The 2sσ level of NeF¹⁸⁺ at R = 0.8 bohr

An electron in ℝ³ has H = −½Δ − 10/r_A − 9/r_B in atomic units, with A and B fixed 0.8 apart. In ξ = (r_A+r_B)/0.8 and η = (r_B−r_A)/0.8, 2sσ has axial angular momentum m = 0, one node in ξ and no node in η. We enclose the 2sσ eigenvalue E.

Bounds are rounded outwards (lower ones down, upper ones up). Gaps and percentages come from the printed numbers, unless stated otherwise.

At R = 0 the level is the 2s state of charge 19, at −361/8. At large R, 2sσ becomes A's n = 2 parabolic state with n₁ = 1, n₂ = 0, at −25/2.

With E = −(25/8)p², 2r_Ar_B(H−E) splits into
X = −∂(ξ²−1)∂ + p²(ξ²−1) − 15.2ξ on ξ > 1 and Y = −∂(1−η²)∂ + p²(1−η²) − 0.8η on |η| < 1.
Let α be X's second eigenvalue, and β Y's lowest. Both grow with p, and they cancel at the p of 2sσ. So any p and λ with α ≥ λ ≥ −β prove E ≥ −(25/8)p², and the reverse inequalities prove the reverse.

For a lower bound take p = 2.59 and λ = −3.35, and put ν = 15.2/2p = 760/259 and x = 5.18(ξ−1). Expand in Laguerre functions, f = e^(−x/2) Σ cₖLₖ(x). X is the diagonal 10.36(k+1/2) − ν(ν−1) − 15.2, plus D†D with D = x d/dx + x/2 − 501/259. D†D is a sum of squares that link neighbouring k. Dropping the squares that reach k ≥ 3 can only lower X + 3.35. It leaves a diagonal tail ≥ 18.7 and this form, exact in the proof and rounded here:
−12.35c₀² − 1.986c₁² + 8.374c₂² + (1.934c₀ + c₁)² + (0.9344c₁ + 2c₂)².
Gaussian elimination, here and below on the exact form, gives the pivots −8.60 (c₀), 0.322 (c₁), 1.52 (c₂). Each negative one counts an eigenvalue under λ, and with one negative pivot, α ≥ −3.35.

On series Σ (2l+1)uₗPₗ(η) of Legendre polynomials, Y − 3.35 has the form Σ [(2l+1)(l²+l−4.15)uₗ² + 0.8(l+1)(uₗ−uₗ₊₁)² + 6.7081(l+1)(l+2)(uₗ−uₗ₊₂)²/(2l+3)]. Dropping the squares that reach l ≥ 6 leaves a tail ≥ 37.85 and this symmetric 6×6 band matrix:
l | diagonal | to l+1 | to l+2 | pivot
0 | 1.122 | −0.8 | −4.472 | 1.12
1 | 4.000 | −1.6 | −8.050 | 3.43
2 | 29.22 | −2.4 | −11.50 | 4.71
3 | 83.51 | −3.2 | −14.91 | 25.1
4 | 161.3 | −4 | – | 80.3
5 | 303.3 | – | – | 286
With no negative pivot, β ≥ 3.35 and E ≥ −(25/8)(2.59)² ≥ −20.97.

For an upper bound keep every square, but set the coefficients with k ≥ 3 or l ≥ 6 to zero, which can only raise α and β. At p = 2.58, λ = −3.4 and ν = 380/129, X + 3.4 gives
−12.37c₀² − 2.052c₁² + 8.268c₂² + (1.946c₀ + c₁)² + (0.9457c₁ + 2c₂)² + (−0.05426c₂)²,
with pivots −8.59 (c₀), 0.284 (c₁), −0.338 (c₂), so α < −3.4. Y − 3.4 gives Σ [(2l+1)(l²+l−4.2)uₗ² + 0.8(l+1)(uₗ−uₗ₊₁)² + 6.6564(l+1)(l+2)(uₗ−uₗ₊₂)²/(2l+3)], which is about −2.9 at (u₀, u₁, u₂, u₃, u₄, u₅) = (16, 6, 3, 1, 0, 0). So β < 3.4 and E < −20.80.

Keeping N Laguerre and L Legendre terms, and tuning p, gives these bounds on E. The spreads are the distances between the two bounds on α, and on β, at the true p.
N | L | α spread | β spread | lower | upper | gap/(−E) | time
0 | 0 | – | – | −32.2 | none | – | 6 ms
3 | 2 | 8×10⁻⁵ | 4 | −27.7 | −19.9 | 37% | 7 ms
3 | 4 | 8×10⁻⁵ | 0.4 | −21.40 | −20.85 | 2.6% | 6 ms
3 | 6 | 8×10⁻⁵ | 0.002 | −20.8841 | −20.8810 | 0.015% | 7 ms
3 | 8 | 8×10⁻⁵ | 3×10⁻⁶ | −20.88129 | −20.88117 | 0.00057% | 7 ms
4 | 8 | 1×10⁻⁶ | 3×10⁻⁶ | −20.8812128 | −20.8812069 | 2.8×10⁻⁵% | 5 ms
5 | 10 | 3×10⁻⁸ | 2×10⁻⁹ | −20.881207503 | −20.881207457 | 2.2×10⁻⁷% | 7 ms
The first row, with no squares, solves 6p + 7.6/p − 57.76/p² = 16. With long cuts but one whole group of squares omitted, the bound is −27.7 without p²(1−η²) (33% too low), −23.5 without D†D (13% too low) and −21.52 without 0.8(1−η) (3.1% too low).

Uncertified, the eigenfunctions of X and Y for 2sσ have ⟨ξ⟩ = 1.599, ⟨ξ²⟩ = 2.822, ⟨η⟩ = 0.657 and ⟨η²⟩ = 0.603. So ⟨1/r_A⟩ = (5/2)(1.599 + 0.657)/(2.822 − 0.603) = 2.54, ⟨1/r_B⟩ = (5/2)(1.599 − 0.657)/(2.822 − 0.603) = 1.06. Their unrounded values give ⟨−½Δ⟩ = 14.1 and, by the virial theorem, dE/dR = 8.5.

Changing the number of ξ nodes from 1, cuts that reach a gap of 0.01% before rounding give:
level | ξ, η nodes | p | N | L | E
1sσ | 0, 0 | 4.4 | 2 | 9 | [−61.305, −61.303]
2sσ | 1, 0 | 2.6 | 3 | 7 | [−20.882, −20.881]
3sσ | 2, 0 | 1.9 | 4 | 5 | [−11.329, −11.327]
4sσ | 3, 0 | 1.5 | 6 | 5 | [−7.1991, −7.1988]
5sσ | 4, 0 | 1.3 | 9 | 5 | [−4.9916, −4.9915]
Written as −361/(2(n−δ)²), their midpoints have the quantum defects δ ≈ −0.716, −0.940, −0.992, −1.007 and −1.013.